Closed-form bounds for a C₁₄H₁₄ non-Kekulé diradical with one hexagon in the Hubbard model

The molecule is C₁₄H₁₄, with the SMILES [CH2]C(=C)c1ccc(C=C)c(C=C)c1[CH2]. Its 14 carbons, numbered in that order, have one π orbital each, and the 14 bonds are 1–2–3, 4–5–6–7–8–9, 10–11–12, 13–14, 2–4, 4–13, 7–10 and 10–13. The Hamiltonian is H = −t Σ hᵢⱼ + U Σ nᵢ↑nᵢ↓, where hᵢⱼ = Σσ (c†ᵢσ cⱼσ + h.c.) hops along a bond. Here t = 1 and U = 1, so energies are in units of t.

We bracket E₀, the lowest energy of this finite lattice model with 14 π electrons, from the bond graph and its spectrum. Working figures are rounded, while bounds come from interval arithmetic.

Bounds are rounded outwards (lower ones down, upper ones up), and working figures to the nearest. Gaps and percentages come from the printed bounds.

The graph is bipartite, with the eight atoms 1, 3, 4, 6, 8, 10, 12 and 14 on one sublattice and six on the other, so by Lieb's theorem the ground state has spin 1. Its adjacency matrix A has two zero eigenvalues, and the others are ±x, where y = x² solves y⁶ − 14y⁵ + 72y⁴ − 173y³ + 202y² − 105y + 17 = 0. So x = 2.3861, 1.8504, 1.4793, 1.1884, 1 and 0.5312. Dropping the repulsion gives E₀ ≥ −2Σx ≥ −16.871.

Langer and Mattis's bound splits H − 3.5 by spin, into two copies of Tσ + 0.25Σsᵢ(nᵢσ − ½), where Tσ is one spin's hopping and sᵢ = 2nᵢ,−σ − 1 = ±1 is conserved. With s the diagonal matrix of those signs, each is at least −½tr√(A² + 0.0625 − 0.25(As + sA)). Changing sign on one sublattice reverses only the last term, so by concavity it can be dropped:
E₀ ≥ 3.5 − tr√(A² + 0.0625) ≈ 3.5 − 2(2.3992 + 1.8672 + 1.5003 + 1.2144 + 1.0308 + 0.5871) − 2×0.25 = −14.1980, and the certified bound is E₀ ≥ −14.198.

Counting closed walks avoids the eigenvalues. From tr A² = 28, Jensen's inequality gives E₀ ≥ 3.5 − 14√(2 + 0.0625) ≥ −16.606. The graph has 14 bonds, 19 two-bond paths, 25 three-bond paths, five three-armed stars and one 6-cycle, so tr A⁴ = 2×14 + 4×19 = 104 and tr A⁶ = 2×14 + 12×19 + 6×25 + 12×5 + 12×1 = 478. The Gauss rule with these moments of y = x² has nodes at the roots of 56y² − 315y + 214, 0.7904 and 4.8346, with weights 9.8127 and 4.1873. It can only overestimate √(y + 0.0625), whose fourth derivative is negative, so E₀ ≥ −14.829, which recovers 74% of the 2.408 that Jensen lost.

For upper bounds, let the two spins fill the negative levels of −A with opposite staggered potentials ±Δ. At Δ = 0.1, with ω = √(x² + Δ²), each eigenvalue ±x contributes −x²/ω to the hopping energy and Δ/ω to the total staggered moment.

x | eigenvalues | ω | x²/ω | Δ/ω
2.3861 | 2 | 2.388 | 2.384 | 0.042
1.8504 | 2 | 1.853 | 1.848 | 0.054
1.4793 | 2 | 1.483 | 1.476 | 0.067
1.1884 | 2 | 1.193 | 1.184 | 0.084
1.0000 | 2 | 1.005 | 0.995 | 0.100
0.5312 | 2 | 0.541 | 0.522 | 0.185
0.0000 | 2 | 0.100 | 0.000 | 1.000

The hopping energy is −16.818, and the moment per atom is m = 0.2189. Each atom's double occupancy is (1 − mᵢ²)/4, and uneven moments only lower the total, so this spin-density wave's repulsion is at most 3.5(1 − m²) ≈ 3.332, and E₀ ≤ −13.485. A self-consistent unrestricted determinant reaches −13.615, with |n↑ − n↓| = 0.60 (1, 3), 0.58 (14), 0.16 (4), 0.15 (12), 0.14 (6, 10), 0.10 (2), 0.07 (13), 0.06 (5), 0.05 (7, 11), 0.04 (9) and 0.02 (8) on the atoms in brackets.

A product of singlets puts the six-electron ground state on the hexagon {4, 5, 6, 7, 10, 13} (at most −6.6011) and the two-electron one on 2–3, 8–9 and 11–12 (0.5 − √4.25 = −1.5616 each), and leaves one electron on each of atoms 1 and 14. The other five bonds average to zero, so E₀ ≤ −11.285.

With the unrestricted determinant, −14.198 ≤ E₀ ≤ −13.615, a gap of 4.3% of that state's binding energy from separate atoms. Redoing the closed-form constructions at other U gives:

U | E₀ ≥ | ≤ spin-density wave | ≤ product of singlets | gap to the best of these
0.5 | −15.454 | −15.164 | −12.571 | 1.9%
2 | −12.106 | −10.364 | −9.117 | 17%
4 | −9.152 | −6.368 | −6.153 | 44%
8 | −5.916 | −3.410 | −3.464 | 71%
16 | −3.322 | −1.738 | −1.798 | 85%